Replacing the long-range repulsion in a 14-dot piece of the square lattice by a short-range lower bound

The dots, with one orbital each, lie on a square grid:

 1   2   3   4   5
 6   7       8   9
    10  11  12
        13
        14

The 16 nearest-neighbour bonds are 1–2–3–4–5, 6–7, 8–9, 10–11–12, 13–14, 1–6, 2–7, 4–8, 5–9, 7–10, 8–12 and 11–13. The Hamiltonian is H = −t Σ hᵢⱼ + U Σ nᵢ↑nᵢ↓ + Σ Vᵢⱼnᵢnⱼ, where hᵢⱼ = Σσ (c†ᵢσ cⱼσ + h.c.) hops along a bond. Here t = 1 and U = 4, so energies are in units of t. The last sum has each pair of dots once. At r spacings apart, Vᵢⱼ is 2/r rounded to 0.01.

E₀ is the lowest energy of this finite extended Hubbard model with three electrons. How much of the repulsion can a short-range model keep, while staying below it as an operator?

Bounds are rounded outwards (lower ones down, upper ones up), and the uniform repulsion W is rounded down. Errors come from the printed numbers.

Up to one-body terms the repulsion is ½Σᵢⱼ Vᵢⱼnᵢnⱼ, with Vᵢᵢ = U. Some of its rows are:
dot 1: 4.00, 2.00, 1.00, 0.67, 0.50, 2.00, 1.41, 0.63, 0.49, 0.89, 0.71, 0.55, 0.55, 0.45
dot 2: 2.00, 4.00, 2.00, 1.00, 0.67, 1.41, 2.00, 0.89, 0.63, 1.00, 0.89, 0.71, 0.63, 0.49
dot 3: 1.00, 2.00, 4.00, 2.00, 1.00, 0.89, 1.41, 1.41, 0.89, 0.89, 1.00, 0.89, 0.67, 0.50
dot 6: 2.00, 1.41, 0.89, 0.63, 0.49, 4.00, 2.00, 0.67, 0.50, 1.41, 0.89, 0.63, 0.71, 0.55
dot 7: 1.41, 2.00, 1.41, 0.89, 0.63, 2.00, 4.00, 1.00, 0.67, 2.00, 1.41, 0.89, 0.89, 0.63
dot 10: 0.89, 1.00, 0.89, 0.71, 0.55, 1.41, 2.00, 0.89, 0.63, 4.00, 2.00, 1.00, 1.41, 0.89

Put xᵢ = nᵢ − ρᵢ, with ρ = (0.27, 0.26, 0.08, 0.26, 0.27, 0.22, 0.22, 0.22, 0.22, 0.12, 0.27, 0.12, 0.3, 0.17) rounded from the symmetry-averaged density of H's numerical ground state, so that Σxᵢ = 0; all eigenvalues below are on such neutral vectors. If V − W is positive semidefinite on them, dropping ½x·(V − W)x can only lower the energy. This is Onsager's argument, and it leaves the repulsion W and a one-body potential. The simpler model's ground state, tried in the full H, also gives an upper bound. A uniform on-site W can be as large as V's least eigenvalue, 1.244, whose charge pattern is (0.29, −0.46, 0.38, −0.46, 0.29, −0.21, 0.27, 0.27, −0.21, −0.06, −0.10, −0.06, 0.09, −0.03). With W = 1.24, the dropped term's mean in H's numerical ground state is spread over V's eigenvectors as follows.

eigenvalue v | ⟨x²⟩ along it | ½(v − 1.24)⟨x²⟩
1.244 | 0.2245 | 0.0004
1.339 | 0.2337 | 0.012
1.439 | 0.2247 | 0.022
1.690 | 0.1782 | 0.040
1.828 | 0.2085 | 0.061
1.929 | 0.1998 | 0.069
2.376 | 0.2331 | 0.132
2.418 | 0.2434 | 0.143
3.214 | 0.1631 | 0.161
3.601 | 0.1533 | 0.181
3.884 | 0.1789 | 0.237
6.295 | 0.0517 | 0.131
7.101 | 0.0289 | 0.085

A small semidefinite program then chooses, for each of three ranges, a W that is positive semidefinite on neutral vectors and makes that mean nearly least, and V − W ⪰ 0 is checked exactly after rounding. The table has one entry of each symmetry class where some W isn't 0.

dot or pair | V | W on-site | W up to one bond | W up to two bonds
1 | 4.00 | 1.42 | 2.94 | 3.18
2 | 4.00 | 1.01 | 2.35 | 2.86
3 | 4.00 | 1.08 | 2.08 | 2.72
6 | 4.00 | 1.55 | 2.22 | 3.04
7 | 4.00 | 1.20 | 1.83 | 2.73
10 | 4.00 | 1.78 | 2.04 | 2.57
11 | 4.00 | 1.00 | 1.77 | 2.49
13 | 4.00 | 1.41 | 2.29 | 2.80
14 | 4.00 | 2.06 | 3.28 | 3.32
1–2 | 2.00 | 0 | 0.75 | 1.09
1–6 | 2.00 | 0 | 0.79 | 1.17
2–3 | 2.00 | 0 | 0.64 | 0.89
2–7 | 2.00 | 0 | 0.30 | 0.87
6–7 | 2.00 | 0 | 0.32 | 0.99
7–10 | 2.00 | 0 | 0.52 | 0.79
10–11 | 2.00 | 0 | 0.42 | 0.70
11–13 | 2.00 | 0 | 0.30 | 0.73
13–14 | 2.00 | 0 | 0.93 | 1.13
1–3 | 1.00 | 0 | 0 | 0.15
1–7 | 1.41 | 0 | 0 | 0.50
2–4 | 1.00 | 0 | 0 | 0.10
2–6 | 1.41 | 0 | 0 | 0.46
2–10 | 1.00 | 0 | 0 | 0.01
3–7 | 1.41 | 0 | 0 | 0.29
6–10 | 1.41 | 0 | 0 | 0.38
7–11 | 1.41 | 0 | 0 | 0.25
10–12 | 1.00 | 0 | 0 | −0.03
10–13 | 1.41 | 0 | 0 | 0.24
11–14 | 1.00 | 0 | 0 | 0.09

Each interacting model's energy is certified by Cholesky factorization in every spin sector, in about 0.2 s. The best determinant found gives −3.9566, which is 0.0413 above the last row's upper bound. Errors are measured from that bound, as shares of this correlation energy.

W | largest eigenvalue of V − W | dropped term's mean in H's state | Σ⟨nᵢ↑nᵢ↓⟩ in the simpler model | E₀ ≥ | E₀ ≤ | lower bound's error
none (Hartree) | 7.10 | 2.714 | 0.18 | −7.1303 | −3.3815 | 7585%
uniform on-site | 5.86 | 1.274 | 0.10 | −5.4977 | −3.6260 | 3631%
on-site | 5.74 | 1.131 | 0.12 | −5.4060 | −3.5304 | 3409%
up to one bond | 3.74 | 0.395 | 0.05 | −4.4743 | −3.8793 | 1154%
up to two bonds | 1.60 | 0.148 | 0.02 | −4.1558 | −3.9854 | 382%
all of V | 0.00 | 0.000 | 0.01 | −3.9980 | −3.9979 | –

Cutting V off in the fluctuations x, while keeping the one-body potential, isn't safe. Taking U alone or U and the bonds' Vᵢⱼ as W leaves least eigenvalues of −2.76 and −2.49 in V − W, and gives energies of about −2.124 and −3.437, both above E₀.